The magnetization curve of the spin-(2, ½) Heisenberg bond-alternating chain

Each cell n ∈ ℤ has spins aₙ and bₙ of lengths 2 and ½ (ħ = 1), and

H = H₀ − h Sᶻ_total, with H₀ = Σₙ [aₙ·bₙ − bₙ·aₙ₊₁].

Bound M, the ground state's Sᶻ per cell, for h ≥ 0.

Bounds on energies, M and h are rounded outwards (lower ones down, upper ones up). Widths come from the printed bounds.

Let e(h) be the ground-state energy per cell. At h = 1.4, the translates of

K = 0.5 a₁·b₁ + 0.5 a₂·b₂ − b₁·a₂ − 0.5 aᶻ₁ − 0.9 aᶻ₂ − 0.25 bᶻ₁ − 1.15 bᶻ₂

add up to H. The lowest sectors of K begin at −3.568 for total Sᶻ = 2 (12 states), −3.850 for 3 (8), −3.805 for 4 (4) and −3.5 for 5 (1). So e(1.4) ≥ −3.850.

Below, L ≤ e comes in the same way from clusters of up to seven spins, with optimized weights. These are separate certificates, which are not printed, and L(1.4) = −3.795 improves on the bound from K. A matrix-product state with ⟨H₀⟩ ≤ ε and magnetization m (both rounded safely) gives e ≤ U = ε − hm, rounded up. Reversing all spins shows that M ≥ 0 for h > 0. A ground state at h is a trial state at h′, so (h′ − h)M ≤ U(h) − L(h′), and the best h′ on each side gives the last column. A cluster certificate proves M = 2.5 for h > 2.001.

h | ε | m | U | L | proved M
0 | −2.3245 | 0 | −2.3245 | −2.353 | within ±0.28
0.2 | −2.2884 | 0.3297 | −2.3543 | −2.38 | 0.006 to 0.64
0.4 | −2.1766 | 0.7041 | −2.4582 | −2.482 | 0.39 to 0.99
0.6 | −2.0166 | 1.0263 | −2.6323 | −2.655 | 0.75 to 1.28
0.8 | −1.8396 | 1.2806 | −2.864 | −2.887 | 1.04 to 1.50
1 | −1.6418 | 1.5 | −3.1418 | −3.164 | 1.27 to 1.64
1.2 | −1.5817 | 1.5509 | −3.4427 | −3.469 | 1.39 to 1.77
1.4 | −1.3405 | 1.7365 | −3.7716 | −3.795 | 1.51 to 1.95
1.6 | −1.0506 | 1.9296 | −4.1379 | −4.161 | 1.71 to 2.11
1.8 | −0.6899 | 2.1416 | −4.5447 | −4.558 | 1.91 to 2.28
2 | 0.00001 | 2.5 | −4.99999 | −5.00001 | 2.20 to 2.5
2.2 | 0 | 2.5 | −5.5 | −5.5 | 2.5

The trial magnetization rises at every step of this grid until it saturates.

At h = 1, the rows 0.8 and 1.4 give (−2.887 + 3.1418)/0.2 ≤ M ≤ (−3.1418 + 3.795)/0.4. That interval depends on the cluster (a run of sites in the order a₁, b₁, a₂, …) as follows. The row a₁…b₂ beats the −3.850 of K on the same cluster, because K has simple weights in place of the optimal ones.

best of up to three clusters of each length, by the sum of both L | L(0.8) | L(1.4) | M(1) | width, as a part of saturation | time
a₁b₁a₂ | −2.979 | −3.907 | 0.81 to 1.92 | 44% | 0.07 s
a₁…b₂ | −2.933 | −3.833 | 1.04 to 1.73 | 28% | 0.07 s
a₁…a₃ | −2.91 | −3.82 | 1.15 to 1.70 | 22% | 0.2 s
a₁…b₃ | −2.898 | −3.801 | 1.21 to 1.65 | 18% | 0.6 s
first table (up to 7 spins) | −2.887 | −3.795 | 1.27 to 1.64 | 15% | 2 s

The rounded table can't prove an exactly flat plateau, but it limits how wide one can be. A state of magnetization M has ⟨H₀⟩ ≥ L + hM for every row of the first table. To be a ground state it must lie at or below every trial energy, which is possible only between the fields listed here for chosen values of M.

M | ⟨H₀⟩ ≥ | lowest h | highest h
1/2 | −2.28 | (−2.28 + 2.3245)/0.5 ≥ 0.08 | (−2.0166 + 2.28)/(1.0263 − 0.5) ≤ 0.51
3/2 | −1.664 | (−1.664 + 1.8396)/(1.5 − 1.2806) ≥ 0.80 | (−1.3405 + 1.664)/(1.7365 − 1.5) ≤ 1.37